First hole band in a continuum model of alternately twisted trilayer MoTe₂ at 3.7°

Take a moiré period of 5.5 nm and a mass of 0.6 mₑ, rounded so that a wave p = (h, j), in reciprocal vectors 60° apart, costs 110|p|² = 110(h² + hj + j²) meV. Summing over g = (1, 0), (−1, 1), (0, −1), and with illustrative couplings, one valley's holes see −30 Σ cos(g·r + 90°) in layer 1, −60 Σ cos(g·r − 90°) in layer 2 and −30 Σ cos(g·r + 90°) in layer 3. Tunnelling out of layer 2 multiplies by −9 Σ exp(iq·r), over q = (−1/3, −1/3), (2/3, −1/3), (−1/3, 2/3). Bloch vector k has p = k + G + K in layers 1 and 3 and k + G − K in layer 2, with K = (1/3, 1/3). G is any reciprocal vector. With bands E₁(k) ≤ E₂(k) ≤ …, bound the first one's width W and the gap Δ = min E₂ − max E₁, and test whether the band is topological.

Bounds not marked as approximate are rounded outwards (lower ones down, upper ones up), scaled squared distances up and margins down. Percentages and bounds on W and Δ come from the printed numbers.

The potential is at least −155.9 and the tunnelling at most 38.2 in norm, so H ≥ 110|p|² − 194.1. Using that on the waves beyond a cutoff, in the Schur complement, gives a lower matrix to set against Ritz's. At Γ and ±K, combine each wave with its turns by 120°, which takes (1, 0) to (−1, 1), and by 240°, weighted by 1, ωᵐ and ω²ᵐ, with ω = exp(2πi/3). H conserves this rotation index m, and the waves with |p|² ≤ 1/3 give these small matrices:

k | m | layer: diagonal entry | size of coupling | lowest level ≤ | with more waves
Γ | 0 | 1: 110/3 − 30 cos 90° = 110/3; 2: 110/3 − 60 cos 90° = 110/3; 3: 110/3 − 30 cos 90° = 110/3 | 18, 18 | 11.22 | [6.03, 6.04]
Γ | 1 | 1: 110/3 − 30 cos 210° ≈ 62.65; 2: 110/3 − 60 cos 210° ≈ 88.63; 3: 110/3 − 30 cos 210° ≈ 62.65 | 9, 9 | 57.46 | [33.17, 33.18]
Γ | 2 | 1: 110/3 − 30 cos 330° ≈ 10.686; 2: 110/3 − 60 cos 330° ≈ −15.295; 3: 110/3 − 30 cos 330° ≈ 10.686 | 9, 9 | −20.49 | [−41.04, −41.03]
K | 0 | 1: 110/3 − 30 cos 90° = 110/3; 2: 0; 3: 110/3 − 30 cos 90° = 110/3 | 9√3, 9√3 | −10.33 | [−47.95, −47.94]
K | 1 | 1: 110/3 − 30 cos 330° ≈ 10.69; 3: 110/3 − 30 cos 330° ≈ 10.69 | 0 | 10.69 | [1.79, 1.80]
K | 2 | 1: 110/3 − 30 cos 210° ≈ 62.65; 3: 110/3 − 30 cos 210° ≈ 62.65 | 0 | 62.65 | [42.25, 42.26]
−K | 0 | 1: 0; 2: 110/3 − 60 cos 90° = 110/3; 3: 0 | 9√3, 9√3 | −10.33 | [−19.97, −19.96]
−K | 1 | 2: 110/3 − 60 cos 330° ≈ −15.29 | – | −15.29 | [−40.58, −40.57]
−K | 2 | 2: 110/3 − 60 cos 210° ≈ 88.63 | – | 88.63 | [43.97, 43.98]

In the whole zone |k| ≤ 1/√3, and one lower matrix serves for all levels below 5 if the omitted waves lie higher:

waves | omitted waves at least | upper − lower for E₁ and E₂ at the corners
36 | 110(√(13/3) − 1/√3)² − 194.1 ≈ 55 | up to about 21
63 | 110(√(19/3) − 1/√3)² − 194.1 ≈ 220 | up to about 0.57
108 | 110(√(31/3) − 1/√3)² − 194.1 ≈ 571 | up to about 0.0075
162 | 110(√(49/3) − 1/√3)² − 194.1 ≈ 1126 | up to about 2.8×10⁻⁵

The rotations and a mirror with complex conjugation leave 1/6 of the zone, a triangle with corners Γ = (0, 0), K′ = (2/3, −1/3) and K = (1/3, 1/3) (K′ is equivalent to −K). Cut it into cells, and let μ ≤ E₁ be the lower matrix's least eigenvalue. For any point c, μ − 110|k − c|² is concave in k, so its least value at the corners bounds the whole cell. With rounded entries, four triangles give E₁ ≥ −52.14:

corners | μ there | c | 110 × squared distance to c | least difference
Γ, (1/3, −1/6), (1/6, 1/6) | −41.04, −41.84, −44.50 | (0.18, 0.05) | 4.83, 4.10, 1.35 | −45.94
(1/6, 1/6), (1/3, −1/6), K | −44.50, −41.84, −47.95 | (0.33, 0.14) | 2.54, 10.24, 4.19 | −52.14
(1/3, −1/6), (1/2, 0), K | −41.84, −44.45, −47.95 | (0.33, 0.14) | 10.24, 2.72, 4.19 | −52.14
(1/3, −1/6), K′, (1/2, 0) | −41.84, −40.58, −44.45 | (0.48, −0.1) | 3.94, 5.04, 1.37 | −45.82

From above, freeze each cell's lowest state at its centre. Its energy is convex in k, so the corners prove E₁ ≤ −33.50:

corners | frozen state's energy there
Γ, (1/3, −1/6), (1/6, 1/6) | −37.27, −38.81, −40.58
(1/6, 1/6), (1/3, −1/6), K | −43.79, −33.56, −42.82
(1/3, −1/6), (1/2, 0), K | −33.50, −43.74, −42.87
(1/3, −1/6), K′, (1/2, 0) | −38.73, −36.72, −40.53

E₂ is bounded from below like E₁, after adding to the lower matrix a large multiple of the projector on the centre's lowest state, which has rank one. Conversely, E₁ ≤ −47.9493 at K, E₁ ≥ −40.5748 at K′ and E₂ ≤ −19.9678 at K′, so Δ ≤ 20.6070 and W ≥ 7.3745. The slack is the distance to that, as a share of it. Now bisect the worst cell repeatedly, each half keeping its parent's bound if that is better. Here the corner values and distances aren't rounded.

triangles, at most | min E₁ ≥ | max E₁ ≤ | min E₂ ≥ | W ≤ | slack | time
4 | −52.11 | −33.50 | −20.43 | 18.61 | 152% | 0.6 s
16 | −47.99 | −39.51 | −19.97 | 8.48 | 15% | 2.7 s
64 | −47.9494 | −40.5736 | −19.9681 | 7.3758 | 0.018% | 7.1 s

So 7.3745 ≤ W ≤ 7.3758 and 20.6055 ≤ Δ ≤ 20.6070 meV. The band is isolated, with Δ/W ≥ 2.7, and has m = 2, 0 and 1 at Γ, K and −K. Up to sign, their sum is the Chern number modulo 3, so that is a multiple of 3, perhaps zero.

As the bias (half of which is added to layer 1, and half taken from the last layer) varies from its 0 meV, these are the lowest state's m and the least margin by which it lies below the next:

bias | Γ | K | −K
0 | 2, by 44 | 0, by 49 | 1, by 20
5 | 2, by 41 | 0, by 48 | 1, by 19
15 | 2, by 37 | 0, by 43 | 1, by 16
40 | 2, by 25 | 0, by 30 | 1, by 5.3
80 | 2, by 9.0 | 0, by 11 | 0, by 13

So bands 1 and 2 touch at −K between 40 and 80.